What an optimal T2′ certificate looks like

Example 1: acrylonitrile, in the valence orbitals of 6-31G

Acrylonitrile (C₃H₃N, SMILES C=CC#N, with its heavy atoms numbered from the left). Its nuclei are fixed at these points, in Å:
C1 0.356 −1.586 0
C2 −0.507 −0.577 0
C3 −0.095 0.773 0
N 0.229 1.872 0
H5 1.421 −1.419 0
H6 0.024 −2.611 0
H7 −1.578 −0.731 0
We keep 20 electrons in 19 localized RHF/6-31G valence orbitals, freeze 8 core electrons and leave out everything beyond the span of the intrinsic atomic orbitals (built on a minimal ANO-RCC basis). Filled in Hartree–Fock: 1 = σ(C1–C2), 2 = πz(C1–C2), 3 = σ(C1–H5), 4 = σ(C1–H6), 5 = σ(C2–C3), 6 = σ(C2–H7), 7 = σ(C3–N), 8 = π(C3–N), 9 = πz(C3–N), 10 = sp(N). Empty: 11 = σ*(C1–C2), 12 = πz*(C1–C2), 13 = σ*(C1–H5), 14 = σ*(C1–H6), 15 = σ*(C2–C3), 16 = σ*(C2–H7), 17 = σ*(C3–N), 18 = π*(C3–N), 19 = πz*(C3–N).

H is the Hamiltonian in these orbitals, defined by its integrals rounded to doubles, and E₀ is its lowest singlet energy, in this finite basis and not the continuum. Energies are in millihartree, measured from the Hartree–Fock energy, rounded to −169.69338 hartree. Hartree–Fock means the solution that our iterations reach, which need not be the lowest. Bounds are proved, rounding errors included, and other numbers are only computed. The bounds are rounded outwards, and the windows between them come from the printed numbers. A solve can stop short of its optimum, usually by under 0.1 millihartree, so two solves of the same program can differ slightly.

A lower bound L comes from a semidefinite program that writes H − L as a sum of squares, plus terms that vanish at this electron number and spin. The P, Q and G conditions supply the squares O†O in which O is a sum of terms a_p a_q (P), of terms a†_p a†_q (Q), or of terms a†_p a_q and a constant (G). The T2′ condition supplies (C + u)†(C + u) + (C + v)(C + v)†, whose three-body parts cancel. Here C is a sum of cubic terms a†_p a_q a_r, and u and v are sums of single annihilators. We use the doublet part of T2′, in which C has spin ½ and is a sum of terms E_pq a_r, where E_pq = a†_p↑ a_q↑ + a†_p↓ a_q↓. The dual program minimizes the energy over one- and two-electron density matrices that give the vanishing terms a zero mean and no allowed square a negative one. No real state need have these relaxed density matrices. A square's mean is a quadratic form in its coefficients, so each condition says that this form's matrix has no negative eigenvalue. To write it, we normal-order the terms with respect to Hartree–Fock, and count distinct products of spin-orbital operators as orthonormal.

An upper bound comes from a trial state, for which we try two or more choices of orbitals and starting point, suggested by a rough solve with T2′, and keep the most promising. Apart from the bound, we compute the state's second-order perturbation correction, from a random sample of its terms if there are too many to sum. After the rough solve, each solve starts near the trial state's density matrices or from an earlier solution, so a relaxed value that hardly affects the lower bound can stay too close to the trial state's.

A selected-CI trial state of about 500,000 determinants in localized orbitals gives E₀ ≤ −279.5, and second-order perturbation theory would lower its energy by 0.53. P, Q and G give E₀ ≥ −361.1, so the window between the bounds is 81.6 wide. Adding T2′ gives E₀ ≥ −283.0, a window of 3.5.

Where the energy is. The pair energy of two occupied orbitals is the mean of the terms of H that move an electron from each into the empty orbitals.
pair (a selection) | in the trial state | relaxed, with P, Q and G | relaxed, with T2′ too
1,2: σ(C1–C2), πz(C1–C2) | −17.0 | −21.4 | −17.2
2,2: πz(C1–C2), πz(C1–C2) | −23.8 | −25.5 | −23.8
3,3: σ(C1–H5), σ(C1–H5) | −14.8 | −18.9 | −14.9
5,5: σ(C2–C3), σ(C2–C3) | −11.6 | −17.8 | −11.8
6,6: σ(C2–H7), σ(C2–H7) | −14.8 | −19.3 | −14.9
7,8: σ(C3–N), π(C3–N) | −15.2 | −17.2 | −15.4
8,8: π(C3–N), π(C3–N) | −21.3 | −22.3 | −21.5
8,9: π(C3–N), πz(C3–N) | −32.2 | −37.3 | −33.0
9,9: πz(C3–N), πz(C3–N) | −20.4 | −22.0 | −20.6

Where the slack is. The certificate isn't unique, since a conserved quantity such as N̂ times an annihilator can be moved between C and u and v. We move all of those out of C, which makes its coefficients traceless. A block's weight is the sum of its squared coefficients, its rank counts its orthogonal squares that weigh over 1 millihartree, and its slack is the mean of its squares in the trial state. The slacks add up to the window, apart from rounding. A spin multiplet of squares counts once in the rank, and in full in the weight. With T2′, the ranks can depend on how many squares our solver starts with, and need not be what the optimum requires. With P, Q and G alone:
block | rank | weight | slack
singlet P | 31 | 1200 | 3.39
triplet P | 12 | 2500 | 3.56
singlet Q | 45 | 3300 | 7.54
triplet Q | 17 | 2300 | 4.68
singlet G | 99 | 20000 | 47.55
triplet G | 51 | 6900 | 14.75
With T2′:
block | rank | weight | slack
singlet P | 5 | 560 | 0.03
triplet P | 0 | under 1 | 0.00
singlet Q | 11 | 1300 | 0.07
triplet Q | 0 | under 1 | 0.00
singlet G | 9 | 1800 | 0.72
triplet G | 2 | 28 | 0.00
T2′ | 21 | 20000 | 2.57

Dressed annihilators. The Hartree–Fock state is annihilated by a_s if s is empty and by a†_s if s is filled. So call a_s the leading term of s, in u if s is empty and in v if it is filled. Let Z be the Gram matrix of the T2′ squares' coefficients, shared equally between the two spins, and let W be its block on the leading terms. Column s of Z W⁻¹ defines a square τ_s with the coefficient 1 on the leading term of s and 0 on the other leading terms. With no repulsion, W could be f − μ on the empty orbitals and μ − f on the filled ones, for the Fock matrix f and a Fermi level μ. The table compares them. It then gives, in thousandths, the trial state's mean of the leading term's square alone (n_s or 1 − n_s, for one spin), its mean of τ_s, and the mean of τ_s at the relaxed density matrices of P, Q and G, where a negative value is a violation. We start the solver with each W_ss near |f_ss − μ|. We stop it once the bound has settled, so a W_ss that hardly affects the bound can still be well off its optimal value.
orbital | f_ss | W_ss | leading term alone | τ_s | τ_s, relaxed
1 σ(C1–C2) | −913 | 545 | 9.8 | 0.16 | −6.6
2 πz(C1–C2) | −435 | 160 | 41.8 | 0.51 | −9.0
3 σ(C1–H5) | −720 | 405 | 11.0 | 0.10 | −5.2
4 σ(C1–H6) | −720 | 411 | 11.1 | 0.11 | −5.3
5 σ(C2–C3) | −878 | 506 | 10.7 | 0.20 | −9.8
6 σ(C2–H7) | −723 | 413 | 11.4 | 0.15 | −6.9
7 σ(C3–N) | −1200 | 802 | 7.8 | 0.09 | −2.0
8 π(C3–N) | −488 | 182 | 32.8 | 0.38 | −1.9
9 πz(C3–N) | −487 | 188 | 34.1 | 0.48 | −4.8
10 sp(N) | −608 | 226 | 5.1 | 0.32 | −1.5
11 σ*(C1–C2) | 851 | 716 | 10.0 | 0.11 | −5.7
12 πz*(C1–C2) | 210 | 153 | 43.2 | 0.56 | −4.5
13 σ*(C1–H5) | 627 | 547 | 10.7 | 0.08 | −4.1
14 σ*(C1–H6) | 625 | 548 | 10.7 | 0.08 | −4.1
15 σ*(C2–C3) | 762 | 603 | 10.4 | 0.18 | −7.7
16 σ*(C2–H7) | 625 | 534 | 10.9 | 0.10 | −4.3
17 σ*(C3–N) | 1136 | 981 | 9.4 | 0.10 | −4.3
18 π*(C3–N) | 318 | 234 | 34.9 | 0.43 | −9.3
19 πz*(C3–N) | 323 | 246 | 35.3 | 0.51 | −9.7

Off the diagonal:
orbitals (a selection) | f_st | W_st
7,10 (occupied) | −168 | 152
1,5 (occupied) | −119 | 108
1,3 (occupied) | −111 | 103
5,6 (occupied) | −107 | 99
15,17 (empty) | 298 | 270
12,19 (empty) | 103 | 82
11,18 (empty) | 94 | 81
13,15 (empty) | −93 | −82

Double excitations. If the state has the amplitude t on the excitation i↑ j↓ → a↑ b↓, then to first order τ_a needs the term −t E_bj a_i and τ_i the term t E_jb a_a, in order to vanish on it. First-order perturbation theory with the diagonal of f gives t = −(ai|bj)/Δ, where Δ = f_aa + f_bb − f_ii − f_jj. The trial state's counterpart is ⟨a†_a↑ a†_b↓ a_j↓ a_i↑⟩.
i,j → a,b (a selection) | (ai|bj) | Δ | first-order t | trial state | coefficient in τ_a | in τ_i
1,1 → 11,11: σ(C1–C2), σ(C1–C2) → σ*(C1–C2), σ*(C1–C2) | 145 | 3528 | −0.041 | −0.053 | 0.052 | −0.049
1,2 → 11,12: σ(C1–C2), πz(C1–C2) → σ*(C1–C2), πz*(C1–C2) | 108 | 2409 | −0.045 | −0.050 | 0.054 | −0.050
2,1 → 11,12: πz(C1–C2), σ(C1–C2) → σ*(C1–C2), πz*(C1–C2) | 25 | 2409 | −0.010 | −0.023 | 0.017 | −0.020
2,2 → 12,12: πz(C1–C2), πz(C1–C2) → πz*(C1–C2), πz*(C1–C2) | 137 | 1290 | −0.106 | −0.167 | 0.166 | −0.149
2,3 → 12,13: πz(C1–C2), σ(C1–H5) → πz*(C1–C2), σ*(C1–H5) | 36 | 1992 | −0.018 | −0.020 | 0.020 | −0.020
2,4 → 12,14: πz(C1–C2), σ(C1–H6) → πz*(C1–C2), σ*(C1–H6) | 36 | 1990 | −0.018 | −0.020 | 0.021 | −0.020
2,6 → 12,16: πz(C1–C2), σ(C2–H7) → πz*(C1–C2), σ*(C2–H7) | −38 | 1993 | 0.019 | 0.020 | −0.021 | 0.019
2,9 → 12,12: πz(C1–C2), πz(C3–N) → πz*(C1–C2), πz*(C1–C2) | −8 | 1342 | 0.006 | 0.022 | −0.030 | 0.016
4,4 → 14,14: σ(C1–H6), σ(C1–H6) → σ*(C1–H6), σ*(C1–H6) | 159 | 2690 | −0.059 | −0.088 | 0.074 | −0.067
5,5 → 15,15: σ(C2–C3), σ(C2–C3) → σ*(C2–C3), σ*(C2–C3) | 153 | 3280 | −0.047 | −0.066 | 0.063 | −0.058
6,6 → 16,16: σ(C2–H7), σ(C2–H7) → σ*(C2–H7), σ*(C2–H7) | 159 | 2696 | −0.059 | −0.088 | 0.075 | −0.066
7,7 → 17,17: σ(C3–N), σ(C3–N) → σ*(C3–N), σ*(C3–N) | 154 | 4672 | −0.033 | −0.041 | 0.034 | −0.043
7,8 → 17,18: σ(C3–N), π(C3–N) → σ*(C3–N), π*(C3–N) | 120 | 3142 | −0.038 | −0.041 | 0.032 | −0.048
7,9 → 17,19: σ(C3–N), πz(C3–N) → σ*(C3–N), πz*(C3–N) | 118 | 3146 | −0.038 | −0.040 | 0.031 | −0.047
8,7 → 17,18: π(C3–N), σ(C3–N) → σ*(C3–N), π*(C3–N) | 32 | 3142 | −0.010 | −0.020 | 0.014 | −0.019
8,8 → 18,18: π(C3–N), π(C3–N) → π*(C3–N), π*(C3–N) | 160 | 1612 | −0.099 | −0.127 | 0.113 | −0.134
8,9 → 18,19: π(C3–N), πz(C3–N) → π*(C3–N), πz*(C3–N) | 126 | 1616 | −0.078 | −0.079 | 0.077 | −0.090
9,2 → 12,19: πz(C3–N), πz(C1–C2) → πz*(C1–C2), πz*(C3–N) | 10 | 1455 | −0.007 | −0.023 | 0.020 | −0.023
9,8 → 18,19: πz(C3–N), π(C3–N) → π*(C3–N), πz*(C3–N) | 15 | 1616 | −0.009 | −0.032 | 0.024 | −0.028
9,9 → 12,19: πz(C3–N), πz(C3–N) → πz*(C1–C2), πz*(C3–N) | −13 | 1507 | 0.009 | 0.022 | −0.018 | 0.027
9,9 → 19,19: πz(C3–N), πz(C3–N) → πz*(C3–N), πz*(C3–N) | 155 | 1620 | −0.096 | −0.122 | 0.107 | −0.124
10,10 → 18,18: sp(N), sp(N) → π*(C3–N), π*(C3–N) | 57 | 1852 | −0.031 | −0.037 | 0.039 | −0.038
10,10 → 19,19: sp(N), sp(N) → πz*(C3–N), πz*(C3–N) | 56 | 1862 | −0.030 | −0.036 | 0.036 | −0.036

Other terms. These are the largest coefficients of E_pq a_r in some of the τ_s. Before each we give the integral (sr|pq), to which its product with a†_s contributes.

τ_2, led by πz(C1–C2):
p,q,r | (sr|pq) | coefficient
4,4,12: σ(C1–H6), σ(C1–H6), πz*(C1–C2) | 110 | −0.22
3,3,12: σ(C1–H5), σ(C1–H5), πz*(C1–C2) | 111 | −0.22
14,14,12: σ*(C1–H6), σ*(C1–H6), πz*(C1–C2) | 106 | −0.21
13,13,12: σ*(C1–H5), σ*(C1–H5), πz*(C1–C2) | 106 | −0.21
2,12,12: πz(C1–C2), πz*(C1–C2), πz*(C1–C2) | 137 | −0.15
12,12,2: πz*(C1–C2), πz*(C1–C2), πz(C1–C2) | 459 | −0.14
15,15,12: σ*(C2–C3), σ*(C2–C3), πz*(C1–C2) | −119 | 0.13
6,6,12: σ(C2–H7), σ(C2–H7), πz*(C1–C2) | −115 | 0.13

τ_8, led by π(C3–N):
p,q,r | (sr|pq) | coefficient
10,10,18: sp(N), sp(N), π*(C3–N) | −172 | 0.19
8,18,18: π(C3–N), π*(C3–N), π*(C3–N) | 160 | −0.13
10,18,10: sp(N), π*(C3–N), sp(N) | −47 | 0.11
5,5,18: σ(C2–C3), σ(C2–C3), π*(C3–N) | 124 | −0.09
9,19,18: πz(C3–N), πz*(C3–N), π*(C3–N) | 126 | −0.09
15,15,18: σ*(C2–C3), σ*(C2–C3), π*(C3–N) | 116 | −0.09
8,8,8: π(C3–N), π(C3–N), π(C3–N) | 522 | −0.07
18,18,8: π*(C3–N), π*(C3–N), π(C3–N) | 530 | −0.07

τ_12, led by πz*(C1–C2):
p,q,r | (sr|pq) | coefficient
3,3,2: σ(C1–H5), σ(C1–H5), πz(C1–C2) | 111 | 0.21
4,4,2: σ(C1–H6), σ(C1–H6), πz(C1–C2) | 110 | 0.21
14,14,2: σ*(C1–H6), σ*(C1–H6), πz(C1–C2) | 106 | 0.19
13,13,2: σ*(C1–H5), σ*(C1–H5), πz(C1–C2) | 106 | 0.19
12,2,2: πz*(C1–C2), πz(C1–C2), πz(C1–C2) | 137 | 0.17
6,6,2: σ(C2–H7), σ(C2–H7), πz(C1–C2) | −115 | −0.15
15,15,2: σ*(C2–C3), σ*(C2–C3), πz(C1–C2) | −119 | −0.14
5,5,2: σ(C2–C3), σ(C2–C3), πz(C1–C2) | −110 | −0.13

How the squares rebuild H. The term a†_s↑ a†_p↓ a_q↓ a_r↑ has the coefficient (sr|pq) in H. The T2′ squares supply it through products of a cubic term with a single operator from u or v, which can carry any of the four indices, and through products of two cubic terms. Up to rounding, the parts in each row add up to the integral.
integral (a selection) | value | single s | single r | single p | single q | two cubic terms | P | Q and G
(4,14|4,14) | 159 | 26 | 40 | 26 | 40 | −23 | 15 | 34
(7,8|7,8) | 79 | 21 | 5 | 21 | 5 | 7 | 0 | 20
(7,8|17,18) | 58 | 11 | 9 | 16 | 17 | 5 | 0 | 1
(7,9|7,9) | 79 | 21 | 5 | 21 | 5 | 7 | 0 | 21
(7,9|17,19) | 57 | 11 | 8 | 17 | 17 | 4 | 0 | 1
(8,10|18,10) | −47 | 1 | −6 | −17 | −6 | 3 | 0 | −21
(8,18|8,18) | 160 | 25 | 26 | 25 | 26 | 4 | 0 | 53
(9,10|19,10) | −46 | 0 | −6 | −18 | −6 | 3 | 0 | −20
(10,18|17,18) | −27 | −9 | −11 | −5 | −2 | 0 | 0 | 0
(17,18|17,18) | 51 | 17 | 6 | 17 | 6 | 3 | 1 | 1
(17,19|17,19) | 50 | 17 | 6 | 17 | 6 | 2 | 2 | 1

Example 2: ethylene beside hydrogen cyanide, 3.40 Å apart (singlet), in 3-21G

The definitions and methods carry over from above, with every symbol now referring to this example.

Ethylene beside hydrogen cyanide, stacked in parallel 3.40 Å apart (atoms 1 to 6 are the first one's). Its nuclei are fixed at these points, in Å:
C1 0.658 −1.587 0
C2 −0.658 −1.587 0
H3 1.229 −1.587 0.914
H4 1.229 −1.587 −0.914
H5 −1.229 −1.587 −0.914
H6 −1.229 −1.587 0.914
C7 0.493 1.813 0
N −0.644 1.813 0
H9 1.552 1.813 0
We keep 22 electrons in 42 localized RHF/3-21G orbitals, and freeze 8 core electrons. Filled in Hartree–Fock: 1 = σ(C1–C2), 2 = πy(C1–C2), 3 = σ(C1–H3), 4 = σ(C1–H4), 5 = σ(C2–H5), 6 = σ(C2–H6), 7 = σ(C7–N), 8 = πz(C7–N), 9 = πy(C7–N), 10 = σ(C7–H9), 11 = sp(N). Empty: 12 = σ*(C1–C2), 13 = πy*(C1–C2), 14 = σ*(C1–H3), 15 = σ*(C1–H4), 16 = σ*(C2–H5), 17 = σ*(C2–H6), 18 = σ*(C7–N), 19 = πz*(C7–N), 20 = πy*(C7–N), 21 = σ*(C7–H9). Outer (empty, and beyond the valence shells): 22–25 = s, px, py, pz on C1; 26–29 = s, px, py, pz on C2; 30 = s on H3; 31 = s on H4; 32 = s on H5; 33 = s on H6; 34–37 = s, px, py, pz on C7; 38–41 = s, px, py, pz on N; 42 = s on H9.

Energies are in millihartree, measured from the Hartree–Fock energy, rounded to −169.95340 hartree.

A selected-CI trial state of about 1 million determinants in localized orbitals gives E₀ ≤ −423.4, and second-order perturbation theory would lower its energy by 7.9. P, Q and G give E₀ ≥ −533.9, so the window between the bounds is 110.5 wide. Adding T2′ gives E₀ ≥ −433.3, a window of 9.9.

Where the energy is.
pair (a selection) | in the trial state | relaxed, with P, Q and G | relaxed, with T2′ too
1,2: σ(C1–C2), πy(C1–C2) | −20.0 | −24.9 | −20.6
2,2: πy(C1–C2), πy(C1–C2) | −26.3 | −29.3 | −26.7
8,8: πz(C7–N), πz(C7–N) | −23.5 | −26.0 | −23.9
8,9: πz(C7–N), πy(C7–N) | −36.8 | −43.0 | −37.8
9,9: πy(C7–N), πy(C7–N) | −23.6 | −26.1 | −24.0
10,10: σ(C7–H9), σ(C7–H9) | −18.1 | −24.4 | −18.6

Where the slack is. With P, Q and G alone:
block | rank | weight | slack
singlet P | 413 | 29000 | 12.00
triplet P | 337 | 55000 | 12.36
singlet Q | 28 | 2600 | 7.52
triplet Q | 1 | 130 | 0.38
singlet G | 266 | 53000 | 57.88
triplet G | 168 | 26000 | 20.31
With T2′:
block | rank | weight | slack
singlet P | 122 | 8800 | 0.14
triplet P | 102 | 6200 | 0.01
singlet Q | 3 | 210 | 0.06
triplet Q | 0 | under 1 | 0.00
singlet G | 24 | 3400 | 1.18
triplet G | 14 | 390 | 0.01
T2′ | 46 | 73000 | 8.46

Dressed annihilators.
orbital (a selection) | f_ss | W_ss | leading term alone | τ_s | τ_s, relaxed
1 σ(C1–C2) | −866 | 561 | 11.4 | 0.41 | −8.2
2 πy(C1–C2) | −379 | 166 | 45.3 | 0.77 | −0.4
3 σ(C1–H3) | −674 | 415 | 13.1 | 0.40 | −6.5
4 σ(C1–H4) | −674 | 415 | 13.1 | 0.40 | −6.5
5 σ(C2–H5) | −671 | 412 | 13.1 | 0.40 | −6.5
6 σ(C2–H6) | −671 | 412 | 13.1 | 0.40 | −6.5
7 σ(C7–N) | −1210 | 860 | 8.8 | 0.24 | −5.0
8 πz(C7–N) | −492 | 253 | 35.9 | 0.58 | −5.5
9 πy(C7–N) | −491 | 251 | 36.0 | 0.62 | −5.7
10 σ(C7–H9) | −791 | 520 | 13.0 | 0.35 | −8.4
11 sp(N) | −609 | 267 | 10.7 | 0.62 | −3.3
12 σ*(C1–C2) | 932 | 743 | 9.6 | 0.26 | −4.8
13 πy*(C1–C2) | 261 | 135 | 41.3 | 0.55 | −7.0
14 σ*(C1–H3) | 677 | 519 | 10.2 | 0.24 | −3.2
15 σ*(C1–H4) | 677 | 519 | 10.2 | 0.24 | −3.2
16 σ*(C2–H5) | 679 | 522 | 10.1 | 0.23 | −3.1
17 σ*(C2–H6) | 679 | 522 | 10.1 | 0.23 | −3.1
18 σ*(C7–N) | 1205 | 1003 | 9.0 | 0.21 | −3.7
19 πz*(C7–N) | 292 | 166 | 34.3 | 0.57 | −8.3
20 πy*(C7–N) | 293 | 166 | 34.5 | 0.61 | −8.5
21 σ*(C7–H9) | 647 | 483 | 10.0 | 0.28 | −2.3
22 outer s(C1) | 1690 | 1501 | 1.0 | 0.07 | −0.5
23 outer px(C1) | 892 | 753 | 1.8 | 0.11 | −0.6
30 outer s(H3) | 1002 | 841 | 1.3 | 0.06 | 0.0
38 outer s(N) | 2791 | 2501 | 2.1 | 0.06 | −0.2
39 outer px(N) | 1422 | 1208 | 3.1 | 0.10 | −0.7

Off the diagonal:
orbitals (a selection) | f_st | W_st
7,11 (occupied) | −166 | 145
1,3 (occupied) | −109 | 99
3,4 (occupied) | −102 | 93
5,6 (occupied) | −101 | 92
35,38 (empty) | 467 | 454
21,42 (empty) | 413 | 355
14,30 (empty) | 412 | 357
17,33 (empty) | 410 | 355

Double excitations.
i,j → a,b (a selection) | (ai|bj) | Δ | first-order t | trial state | coefficient in τ_a | in τ_i
1,1 → 12,12: σ(C1–C2), σ(C1–C2) → σ*(C1–C2), σ*(C1–C2) | 145 | 3596 | −0.040 | −0.047 | 0.047 | −0.042
2,1 → 12,13: πy(C1–C2), σ(C1–C2) → σ*(C1–C2), πy*(C1–C2) | 25 | 2438 | −0.010 | −0.022 | 0.016 | −0.021
2,2 → 13,13: πy(C1–C2), πy(C1–C2) → πy*(C1–C2), πy*(C1–C2) | 140 | 1280 | −0.109 | −0.170 | 0.175 | −0.164
4,4 → 31,31: σ(C1–H4), σ(C1–H4) → outer s(H4), outer s(H4) | 83 | 3352 | −0.025 | −0.028 | 0.029 | −0.020
5,5 → 32,32: σ(C2–H5), σ(C2–H5) → outer s(H5), outer s(H5) | 83 | 3360 | −0.025 | −0.027 | 0.028 | −0.020
6,6 → 17,17: σ(C2–H6), σ(C2–H6) → σ*(C2–H6), σ*(C2–H6) | 158 | 2700 | −0.059 | −0.080 | 0.073 | −0.065
7,7 → 18,18: σ(C7–N), σ(C7–N) → σ*(C7–N), σ*(C7–N) | 157 | 4830 | −0.033 | −0.037 | 0.033 | −0.034
7,9 → 18,20: σ(C7–N), πy(C7–N) → σ*(C7–N), πy*(C7–N) | 120 | 3199 | −0.038 | −0.037 | 0.034 | −0.036
9,8 → 19,20: πy(C7–N), πz(C7–N) → πz*(C7–N), πy*(C7–N) | 16 | 1568 | −0.010 | −0.033 | 0.025 | −0.028
9,9 → 20,20: πy(C7–N), πy(C7–N) → πy*(C7–N), πy*(C7–N) | 160 | 1568 | −0.102 | −0.126 | 0.118 | −0.123
10,9 → 20,21: σ(C7–H9), πy(C7–N) → πy*(C7–N), σ*(C7–H9) | 19 | 2222 | −0.009 | −0.020 | 0.018 | −0.016
10,10 → 21,21: σ(C7–H9), σ(C7–H9) → σ*(C7–H9), σ*(C7–H9) | 158 | 2876 | −0.055 | −0.076 | 0.068 | −0.060
10,10 → 42,42: σ(C7–H9), σ(C7–H9) → outer s(H9), outer s(H9) | 74 | 3376 | −0.022 | −0.024 | 0.023 | −0.019
11,11 → 19,19: sp(N), sp(N) → πz*(C7–N), πz*(C7–N) | 58 | 1802 | −0.032 | −0.039 | 0.040 | −0.063
11,11 → 20,20: sp(N), sp(N) → πy*(C7–N), πy*(C7–N) | 58 | 1804 | −0.032 | −0.039 | 0.040 | −0.063
11,11 → 39,39: sp(N), sp(N) → outer px(N), outer px(N) | 86 | 4062 | −0.021 | −0.029 | 0.031 | −0.017

Other terms.

τ_13, led by πy*(C1–C2):
p,q,r | (sr|pq) | coefficient
13,2,2: πy*(C1–C2), πy(C1–C2), πy(C1–C2) | 140 | 0.17
5,5,2: σ(C2–H5), σ(C2–H5), πy(C1–C2) | −112 | −0.17
6,6,2: σ(C2–H6), σ(C2–H6), πy(C1–C2) | −112 | −0.17
3,3,2: σ(C1–H3), σ(C1–H3), πy(C1–C2) | 112 | 0.17
4,4,2: σ(C1–H4), σ(C1–H4), πy(C1–C2) | 112 | 0.17
13,13,13: πy*(C1–C2), πy*(C1–C2), πy*(C1–C2) | 503 | 0.16
16,16,2: σ*(C2–H5), σ*(C2–H5), πy(C1–C2) | −110 | −0.16
17,17,2: σ*(C2–H6), σ*(C2–H6), πy(C1–C2) | −110 | −0.16

τ_19, led by πz*(C7–N):
p,q,r | (sr|pq) | coefficient
8,8,19: πz(C7–N), πz(C7–N), πz*(C7–N) | 528 | 0.19
37,37,19: outer pz(C7), outer pz(C7), πz*(C7–N) | 441 | 0.18
19,19,19: πz*(C7–N), πz*(C7–N), πz*(C7–N) | 560 | 0.18
11,11,19: sp(N), sp(N), πz*(C7–N) | 509 | 0.17
11,11,8: sp(N), sp(N), πz(C7–N) | −177 | −0.17
41,41,19: outer pz(N), outer pz(N), πz*(C7–N) | 500 | 0.17
38,38,19: outer s(N), outer s(N), πz*(C7–N) | 511 | 0.15
11,8,11: sp(N), πz(C7–N), sp(N) | −47 | −0.15

τ_20, led by πy*(C7–N):
p,q,r | (sr|pq) | coefficient
9,9,20: πy(C7–N), πy(C7–N), πy*(C7–N) | 529 | 0.19
11,11,9: sp(N), sp(N), πy(C7–N) | −177 | −0.18
20,20,20: πy*(C7–N), πy*(C7–N), πy*(C7–N) | 559 | 0.18
36,36,20: outer py(C7), outer py(C7), πy*(C7–N) | 443 | 0.18
11,11,20: sp(N), sp(N), πy*(C7–N) | 508 | 0.17
40,40,20: outer py(N), outer py(N), πy*(C7–N) | 499 | 0.16
11,9,11: sp(N), πy(C7–N), sp(N) | −47 | −0.15
38,38,20: outer s(N), outer s(N), πy*(C7–N) | 510 | 0.15

How the squares rebuild H.
integral (a selection) | value | single s | single r | single p | single q | two cubic terms | P | Q and G
(7,8|7,8) | 80 | 24 | 8 | 24 | 8 | 6 | 0 | 10
(7,9|7,9) | 80 | 24 | 8 | 24 | 8 | 6 | 0 | 10
(8,19|8,19) | 160 | 33 | 20 | 33 | 20 | 20 | 1 | 32
(8,19|41,19) | −79 | −6 | 1 | −29 | 11 | −25 | 0 | −32
(9,20|9,20) | 160 | 33 | 21 | 33 | 21 | 20 | 1 | 32
(9,20|40,20) | −79 | −6 | 1 | −29 | 11 | −25 | 0 | −32
(19,41|19,41) | 92 | 0 | 38 | 0 | 38 | −1 | 9 | 9
(21,42|21,42) | 93 | −4 | 2 | −4 | 2 | −1 | 97 | 0